Entropy of the hard-core lattice gas on the king's-move lattice

The infinite king's-move lattice has a site at each integer (x,y). Bonds join sites that differ by (1,0), (0,1), (1,−1) or (1,1). Each site holds n = 0 or 1 particles. The Boltzmann weight has a factor (1 − nᵢnⱼ) for each bond. Bound κ = lim Z^(1/N), where Z sums these weights on a rectangle of N sites with free boundaries. The entropy per site is ln κ.

Bounds are rounded outwards (lower ones down, upper ones up), and the gaps between them come from the printed numbers.

Let λₙ and μₙ be the growth factors of Z per row on an open strip and on a cylinder, with rows of n sites. Building Z column by column instead uses a matrix S that is symmetric, because the weights are mirror symmetric. Rayleigh's principle for S, with half of a strip as trial vector, gives κ^(n−m) ≥ λₙ/λₘ for odd m < n, and tr Sⁿ gives κⁿ ≤ μₙ for even n (Calkin–Wilf).

Each growth factor is the top eigenvalue of a transfer matrix T. Rows equivalent under spatial symmetry form one class, as do those joined by a slash, which continue alike. Entry (i, j) sums the weights of all rows of class j that can follow one of class i. Rows that are forbidden, or that nothing can follow, are left out.

Strip of 1, on 0, 1: T = [1 1; 1 0], so λ₁ = (1 + √5)/2 ≈ 1.6180.
Strip of 2, on 00, 01: T = [1 2; 1 0], so λ₂ = 2. Closing it changes nothing, so μ₂ = λ₂.
Strip of 3, on 000, 001, 010/101: T = [1 2 2; 1 1 0; 1 0 0] has the characteristic factor x³ − 2x² − 3x + 2, so λ₃ ≈ 2.8136.
Cylinder of 3, on 000, 001: T = [1 3; 1 0], so μ₃ = (1 + √13)/2 ≈ 2.3028.
Strip of 4, on 0000, 0001, 0010, 0101/1001: T = [1 2 2 3; 1 1 1 0; 1 1 0 0; 1 0 0 0] has the characteristic factor x⁴ − 2x³ − 7x² + 2x + 3, so λ₄ ≈ 3.6903.
Cylinder of 4, on 0000, 0001, 0101: T = [1 4 2; 1 1 0; 1 0 0] has the characteristic factor x³ − 2x² − 5x + 2, so μ₄ ≈ 3.3234.
Strip of 5, on 00000, 00001, 00010, 00100, 00101, 01001/01010/10101, 10001: T = [1 2 2 1 2 4 1; 1 1 1 1 1 0 0; 1 1 1 0 0 0 0; 1 2 0 0 0 0 1; 1 1 0 0 0 0 0; 1 0 0 0 0 0 0; 1 0 0 1 0 0 0] maps (55, 30, 21, 26, 17, 11, 16) to (277, 149, 106, 131, 85, 55, 81), so 149/30 ≤ λ₅ ≤ 81/16. Numerically, λ₅ ≈ 5.0176.
Strip of 6, on 000000, 000001, 000010, 000100, 000101, 001001/001010, 010001, 010010/010101/100101, 100001: T = [1 2 2 2 2 4 2 5 1; 1 1 1 2 1 2 0 0 0; 1 1 1 1 1 0 0 0 0; 1 2 1 0 0 0 1 0 1; 1 1 1 0 0 0 0 0 0; 1 1 0 0 0 0 0 0 0; 1 0 0 1 0 0 0 0 0; 1 0 0 0 0 0 0 0 0; 1 0 0 2 0 0 0 0 0], so λ₆ ≈ 6.6930.
Cylinder of 6, on 000000, 000001, 000101, 001001/010101: T = [1 6 6 5; 1 3 1 0; 1 1 0 0; 1 0 0 0] has the characteristic factor x⁴ − 4x³ − 15x² + 22x + 5, so μ₆ ≈ 5.8884.
Cylinder of 8, on 00000000, 00000001, 00000101, 00001001, 00010001, 00010101, 00100101/01010101: T = [1 8 8 8 4 8 10; 1 5 3 2 1 1 0; 1 3 1 0 0 0 0; 1 2 0 0 0 0 0; 1 2 0 0 1 0 0; 1 1 0 0 0 0 0; 1 0 0 0 0 0 0] maps (52, 22, 12, 9, 10, 7, 5) to (542, 233, 130, 96, 106, 74, 52), so 52/5 ≤ μ₈ ≤ 130/12. Numerically, μ₈ ≈ 10.574.

Each eigenvalue lies between a Rayleigh quotient and the largest ratio (Tv)ᵢ/vᵢ of a positive vector (Collatz–Wielandt), and what follows uses those enclosures unrounded, or the exact values. The table skips some odd n, takes the best m, and gives the least gap so far in ln κ over the entropy, Δ ≈ 0.295 per site.
n | m | κ ≥ | κ ≤ | gap/Δ | time
2 | 1 | 1.2360 | 1.4143 | 46% | <0.01 s
3 | 1 | 1.3186 | – | 24% | <0.01 s
4 | 1 | 1.3163 | 1.3502 | 8.0% | <0.01 s
5 | 3 | 1.3354 | – | 3.7% | <0.01 s
6 | 3 | 1.3349 | 1.3438 | 2.1% | <0.01 s
8 | 5 | 1.3404 | 1.3429 | 0.63% | <0.01 s
10 | 7 | 1.34203 | 1.34269 | 0.17% | <0.01 s
12 | 9 | 1.34247 | 1.34266 | 0.048% | 0.03 s
14 | 11 | 1.342597 | 1.342646 | 0.012% | 0.1 s
15 | 13 | 1.342631 | – | 0.0038% | 0.07 s
16 | 13 | 1.342631 | 1.342645 | 0.0035% | 0.6 s

Parity matters here: λ₃/λ₂ = 1.407 exceeds κ and μ₃^(1/3) = 1.321 is below κ. The trial vector may also weight the states 0, 1 along each side of the strip: (2, 1) lifts √(λ₃/λ₁) from 1.31867 to 1.34169, and (2, 1) lifts √(λ₅/λ₃) from 1.335414 to 1.342588.

Altogether 0.2946311 ≤ ln κ ≤ 0.2946416. With activities exp(∓0.01) for state 1, μ₁₆ gives κ ≤ 1.340812 and κ ≤ 1.344485. By convexity, with κ ≥ 1.342631, its share ρ of the sites obeys 0.1355 ≤ ρ ≤ 0.1380.